A sum of squares for the Hubbard model on a hexagon

The operator cᵢσ removes an electron of spin σ, with nᵢσ = c†ᵢσcᵢσ and nᵢ = nᵢ↑ + nᵢ↓. Summing over both spins, over all sites and over the bonds 1–2, 1–6, 2–3, 3–4, 4–5, 5–6, H = −Σ t(c†ᵢσcⱼσ + h.c.) + Σ U nᵢ↑nᵢ↓. There are N particles. Enclose the lowest eigenvalue E₀ for
  (a) t = 1; U = 4; N = 2
  (b) t = 3; U = −4; N = 2

Bounds are rounded outwards (lower ones down, upper ones up). Unless stated otherwise, percentages come from the rounded numbers as printed.

(a) The aim is to write the energy as a constant plus squares A†A, whose means cannot be negative. H is unchanged by complex conjugation, ↑ ↔ ↓ and the site permutations (1 2 3 4 5 6) and (1 3)(4 6). Average the ground state over the group that these generate, and write ≃ between operators that then have equal means. Then H ≃ −24c†₁↑c₂↑ + 24n₁↑n₁↓. Take
  A₁ = n₃↑ − n₄↑ − c†₃↑c₄↑ + c†₄↑c₃↑ + n₃↑n₃↓
    A₁†A₁ = 2n₃↑ + 2n₄↑ + 3n₃↑n₃↓ − 4n₃↑n₄↑ − 2n₃↑n₃↓n₄↑ − (2c†₃↑c₄↑ + n₃↓c†₃↑c₄↑ + h.c.) ≃ 4n₁↑ − 4c†₁↑c₂↑ + 3n₁↑n₁↓ − 4n₁↑n₂↑ − 2n₁↑c†₁↓c₂↓ − 2n₁↑n₁↓n₂↑
  A₂ = c†₂↑c₂↓ − c†₂↑c₃↓ (a G condition, as squares of one-body operators are called)
    A₂†A₂ = n₂↓ + n₃↓ − n₂↑n₂↓ − n₂↑n₃↓ − (c†₂↓c₃↓ − n₂↑c†₂↓c₃↓ + h.c.) ≃ 2n₁↑ − 2c†₁↑c₂↑ − n₁↑n₁↓ − n₁↑n₂↓ + 2n₁↑c†₁↓c₂↓
  (Σn − 2) ≃ −2 + 12n₁↑, whose mean is 0
Let W = 4A₁†A₁ + 4A₂†A₂ − 2(Σn − 2), and compare it with the energy term by term:
operator | coefficient in W | in H
c†₁↑c₂↑ | 4·(−4) + 4·(−2) = −24 | −24
n₁↑n₁↓ | 4·3 + 4·(−1) = 8 | 24
n₁↑ | 4·4 + 4·2 − 2·12 = 0 | 0
n₁↑n₂↑ | 4·(−4) = −16 | 0
n₁↑n₁↓n₂↑ | 4·(−2) = −8 | 0
n₁↑c†₁↓c₂↓ | 4·(−2) + 4·2 = 0 | 0
n₁↑n₂↓ | 4·(−1) = −4 | 0
1 | −2·(−2) = 4 | 0
So H ≃ W − 4 + 16n₁↑n₁↓ + 16n₁↑n₂↑ + 4n₁↑n₂↓ + 8n₁↑n₁↓n₂↑. As ⟨W⟩ ≥ 0 and products of n's have means in [0, 1] and the other terms in [−½, ½], E₀ ≥ −4.

For an upper bound, fill the orbital (1, 1, 1, 1, 1, 1) with both spins. Then γᵢⱼ = ⟨c†ᵢcⱼ⟩ for one spin is the sum of vᵢvⱼ/|v|² over the orbitals v, so γ₁₁ = γ₂₂ = γ₃₃ = γ₄₄ = γ₅₅ = γ₆₆ = γ₁₂ = γ₁₆ = γ₂₃ = γ₃₄ = γ₄₅ = γ₅₆ = 1/6. By Wick's theorem, ⟨nᵢnⱼ⟩ = γᵢᵢγⱼⱼ − γᵢⱼ², without the last term for opposite spins, so ⟨n₁↑n₁↓⟩ = ⟨n₂↑n₂↓⟩ = ⟨n₃↑n₃↓⟩ = ⟨n₄↑n₄↓⟩ = ⟨n₅↑n₅↓⟩ = ⟨n₆↑n₆↓⟩ = 1/36. This gives −24·(1/6) = −4 from the hopping and 24·(1/36) = 2/3 from the interaction. So ⟨H⟩ = −10/3 ≤ −3.3333.

Hence −4 ≤ E₀ ≤ −3.3333, a gap of 17% of the energy that the trial state gains by hopping (4). Numerically (uncertified) E₀ ≈ −3.6845, so the upper bound has 53% of the slack. Of the unrounded lower bound's slack in the ground state, in shares rounded to add up, the squares in turn hold 31%, 13%, and the leftover terms 56%.

(b) Average as before. Then H ≃ −72c†₁↑c₂↑ − 24n₁↑n₁↓. Take
  A₁ = 2n₃↑ − 6n₄↓ − 6n₅↑ + 9c†₅↑c₄↑ − 2n₃↑n₃↓ + 5n₄↑n₄↓
    A₁†A₁ = 4n₃↑ + 81n₄↑ + 36n₄↓ + 36n₅↑ − 4n₃↑n₃↓ − 24n₃↑n₄↓ − 24n₃↑n₅↑ − 35n₄↑n₄↓ − 81n₄↑n₅↑ + 72n₄↓n₅↑ + 24n₃↑n₃↓n₄↓ + 24n₃↑n₃↓n₅↑ + 20n₃↑n₄↑n₄↓ − 60n₄↑n₄↓n₅↑ − 20n₃↑n₃↓n₄↑n₄↓ − (54c†₄↑c₅↑ − 18n₃↑c†₄↑c₅↑ + 54n₄↓c†₄↑c₅↑ + 18n₃↑n₃↓c†₄↑c₅↑ + h.c.) ≃ 157n₁↑ − 108c†₁↑c₂↑ − 39n₁↑n₁↓ − 81n₁↑n₂↑ + 48n₁↑n₂↓ − 24n₁↑n₃↑ − 108n₁↑c†₁↓c₂↓ + 36n₁↑c†₂↑c₃↑ − 16n₁↑n₁↓n₂↑ + 24n₁↑n₁↓n₃↑ − 36n₁↑n₁↓c†₂↑c₃↑ − 20n₁↑n₁↓n₂↑n₂↓
  A₂ = n₃↓ − 2n₄↑ + 7n₄↓ − n₅↑ − 6c†₄↓c₅↓ − n₆↑n₆↓
    A₂†A₂ = n₃↓ + 4n₄↑ + 49n₄↓ + n₅↑ + 36n₅↓ − 4n₃↓n₄↑ + 14n₃↓n₄↓ − 2n₃↓n₅↑ − 28n₄↑n₄↓ + 4n₄↑n₅↑ − 14n₄↓n₅↑ − 36n₄↓n₅↓ + n₆↑n₆↓ − 2n₃↓n₆↑n₆↓ + 4n₄↑n₆↑n₆↓ − 14n₄↓n₆↑n₆↓ + 2n₅↑n₆↑n₆↓ − (42c†₄↓c₅↓ + 6n₃↓c†₄↓c₅↓ − 12n₄↑c†₄↓c₅↓ − 6n₅↑c†₄↓c₅↓ − 6n₆↑n₆↓c†₄↓c₅↓ + h.c.) ≃ 91n₁↑ − 84c†₁↑c₂↑ − 27n₁↑n₁↓ − 18n₁↑n₂↑ − 18n₁↑n₂↓ − 2n₁↑n₃↓ + 36n₁↑c†₁↓c₂↓ − 12n₁↑c†₂↑c₃↑ + 2n₁↑n₁↓n₂↑ − 10n₁↑n₁↓n₃↑ − 2n₁↑n₁↓n₄↑ + 12n₁↑n₁↓c†₂↑c₃↑
  (Σn − 2) ≃ −2 + 12n₁↑, whose mean is 0
Let W = A₁†A₁ + 3A₂†A₂ − 36(Σn − 2):
operator | in W | in 5H
c†₁↑c₂↑ | −108 + 3·(−84) = −360 | −360
n₁↑n₁↓ | −39 + 3·(−27) = −120 | −120
n₁↑ | 157 + 3·91 − 36·12 = −2 | 0
n₁↑n₂↓ | 48 + 3·(−18) = −6 | 0
n₁↑n₃↑ | −24 | 0
n₁↑c†₂↑c₃↑ | 36 + 3·(−12) = 0 | 0
n₁↑n₁↓n₂↑ | −16 + 3·2 = −10 | 0
n₁↑c†₁↓c₂↓ | −108 + 3·36 = 0 | 0
n₁↑n₁↓n₃↑ | 24 + 3·(−10) = −6 | 0
n₁↑n₂↑ | −81 + 3·(−18) = −135 | 0
n₁↑n₁↓c†₂↑c₃↑ | −36 + 3·12 = 0 | 0
n₁↑n₁↓n₂↑n₂↓ | −20 | 0
n₁↑n₃↓ | 3·(−2) = −6 | 0
n₁↑n₁↓n₄↑ | 3·(−2) = −6 | 0
1 | −36·(−2) = 72 | 0
So 5H ≃ W − 72 + 2n₁↑ + 135n₁↑n₂↑ + 6n₁↑n₂↓ + 24n₁↑n₃↑ + 6n₁↑n₃↓ + 10n₁↑n₁↓n₂↑ + 6n₁↑n₁↓n₃↑ + 6n₁↑n₁↓n₄↑ + 20n₁↑n₁↓n₂↑n₂↓. Thus E₀ ≥ −72/5 = −14.4.

For an upper bound, fill the orbital (1, 1, 1, 1, 1, 1) with both spins. Then γ₁₁ = γ₂₂ = γ₃₃ = γ₄₄ = γ₅₅ = γ₆₆ = γ₁₂ = γ₁₆ = γ₂₃ = γ₃₄ = γ₄₅ = γ₅₆ = 1/6. By Wick's theorem, ⟨n₁↑n₁↓⟩ = ⟨n₂↑n₂↓⟩ = ⟨n₃↑n₃↓⟩ = ⟨n₄↑n₄↓⟩ = ⟨n₅↑n₅↓⟩ = ⟨n₆↑n₆↓⟩ = 1/36. This gives −72·(1/6) = −12 from the hopping and −24·(1/36) = −2/3 from the interaction. So ⟨H⟩ = −38/3 ≤ −12.6666.

Hence −14.4 ≤ E₀ ≤ −12.6666, a gap of 14% of the energy that the trial state gains by hopping (12). Numerically E₀ ≈ −12.9381, so the lower bound has 84% of the slack. The squares hold 51%, 40%, and the leftover terms 9%.